The first heavy-hole miniband of a GaAs/AlGaAs superlattice with eight layers in 21.4 nm

At zero in-plane momentum, a heavy hole's envelope u(z) has H = −(d/dz) p (d/dz) + V, with p = (38.1/m) meV nm² for a relative mass m. These model layers repeat without end:

layer | material | d (nm) | V (meV) | m
1 | Al0.2Ga0.8As | 1.2 | 100 | 0.37
2 | GaAs | 5 | 0 | 0.35
3 | Al0.1Ga0.9As | 1.2 | 50 | 0.36
4 | Al0.2Ga0.8As | 2 | 100 | 0.37
5 | GaAs | 4 | 0 | 0.35
6 | Al0.1Ga0.9As | 1.5 | 50 | 0.36
7 | Al0.2Ga0.8As | 1.5 | 100 | 0.37
8 | GaAs | 5 | 0 | 0.35

Enclose miniband 1 for all Bloch vectors, in meV.

All bounds are rounded outwards (lower ones down, upper ones up). Widths, gaps and percentages come from the printed bounds.

A free (Neumann) cut lets u jump, so it can only lower the levels. A hard (Dirichlet) one forces u = 0, and can only raise them. Neither leaves any dependence on the Bloch vector. Cutting all eight interfaces leaves boxes with levels V + p(jπ/d)², from j = 0 if free and j = 1 if hard. Here p ≈ 103, 108.857, 105.8, 103, 108.857, 105.8, 103, 108.857 and pπ²/d² ≈ 706, 43.0, 725, 254, 67.1, 464, 452, 43.0. Rounded outwards, the free levels start 0, 0 and the hard ones 43, 43.

Cutting through the middles of layers 1, 4 and 7 leaves three wells.

between layers | lowest free levels ≥ | lowest hard levels ≤
1 and 4 | 14.95 | 22.29, 85.76
4 and 7 | 21.26 | 27.68
7 and 1 | 14.43, 60.80 | 27.55

Sorted, these put miniband 1 in [14.43, 22.29] and miniband 2 above 14.95, which doesn't separate them.

Each level is certified by a count. A layer's solution with end values u and w gives ⟨H − E⟩ = a(u² + w²) − 2buw, where q = √(|E − V|/p), a = pq cot qd and b = pq/sin qd (hyperbolic if E < V). Adding these forms gives an exact Schur complement, a cyclic matrix in which neighbouring interfaces couple by −b (the last by +b if u is antiperiodic). So the levels below E number Σ ⌊qd/π⌋, over layers with E > V, plus that matrix's negative pivots (Wittrick–Williams).

By Floquet theory the bottom of miniband 1 is the first periodic level. At E = 15.64, with p and q unrounded in the later columns:

layer | E − V | q | qd | a | b
1 | −84.36 | 0.9051 | 1.086 | 117.168 | 71.003
2 | 15.64 | 0.3790 | 1.895 | −13.877 | 43.533
3 | −34.36 | 0.5698 | 0.684 | 101.528 | 81.680
4 | −84.36 | 0.9051 | 1.810 | 98.330 | 31.338
5 | 15.64 | 0.3790 | 1.516 | 2.256 | 41.323
6 | −34.36 | 0.5698 | 0.855 | 86.953 | 62.645
7 | −84.36 | 0.9051 | 1.358 | 106.414 | 51.353
8 | 15.64 | 0.3790 | 1.895 | −13.877 | 43.533

From the interface before layer 1, the diagonal is 103.291, 103.291, 87.651, 199.858, 100.586, 89.209, 193.367, 92.537 and the corner entry −43.533. These rounded entries have pivots 103, 54.5, 52.9, 73.7, 87.3, 69.6, 137, 0.19, of the same signs as the exact ones, so the count is 0 + 0 = 0 and the bottom is above 15.64.

The top of miniband 1 is the first antiperiodic level. At E = 15.85:

layer | E − V | q | qd | a | b
1 | −84.15 | 0.9040 | 1.085 | 117.095 | 71.036
2 | 15.85 | 0.3816 | 1.908 | −14.558 | 44.015
3 | −34.15 | 0.5680 | 0.682 | 101.449 | 81.717
4 | −84.15 | 0.9040 | 1.808 | 98.232 | 31.373
5 | 15.85 | 0.3816 | 1.526 | 1.849 | 41.579
6 | −34.15 | 0.5680 | 0.852 | 86.857 | 62.690
7 | −84.15 | 0.9040 | 1.356 | 106.329 | 51.388
8 | 15.85 | 0.3816 | 1.908 | −14.558 | 44.015

From the interface before layer 1, the diagonal is 102.537, 102.537, 86.891, 199.681, 100.081, 88.706, 193.186, 91.771 and the corner entry 44.015. These rounded entries have pivots 103, 53.3, 50.6, 67.6, 85.5, 68.5, 136, −0.57, of the same signs as the exact ones, so the count is 0 + 1 = 1 and the top is below 15.85.

Bisecting on the same count gives the levels for each choice of cut:

cut at | bottom ≥ | top ≤ | excess over the last row's width | time
every interface | 0 | 43 | 2.2×10⁴% | –
every barrier | 14.43 | 22.29 | 3870% | 0.2 s
middle of layer 1 only | 15.21 | 21.05 | 2849% | 0.1 s on average
middle of layer 2 only | 15.19 | 19.35 | 2001% | –
middle of layer 3 only | 11.78 | 17.42 | 2748% | –
middle of layer 4 only | 15.559 | 16.013 | 129% | –
middle of layer 5 only | 15.628 | 15.841 | 7.6% | –
middle of layer 6 only | 15.601 | 15.900 | 51% | –
middle of layer 7 only | 14.79 | 16.38 | 703% | –
middle of layer 8 only | 14.60 | 18.00 | 1617% | –
no cut | 15.643 | 15.841 | – | 70 ms

The free cut in layer 7 loses about 0.85 at the bottom. Adding γu² just after it and subtracting γu² just before it changes nothing in the uncut crystal, but makes the bound 15.407 at γ = 32, 15.643 at γ = 64 and −72.205 at γ = 130 meV nm. These γ are chosen from the uncut crystal's edge state, as about half, once and twice its p(du/dz)/u ≈ 63.8 there.

With no cut, the bottom is also at most 15.644 and the top at least 15.840, so the width lies in [0.196, 0.198]. Miniband 2 starts in [21.399, 21.400], so the gap above lies in [5.558, 5.560].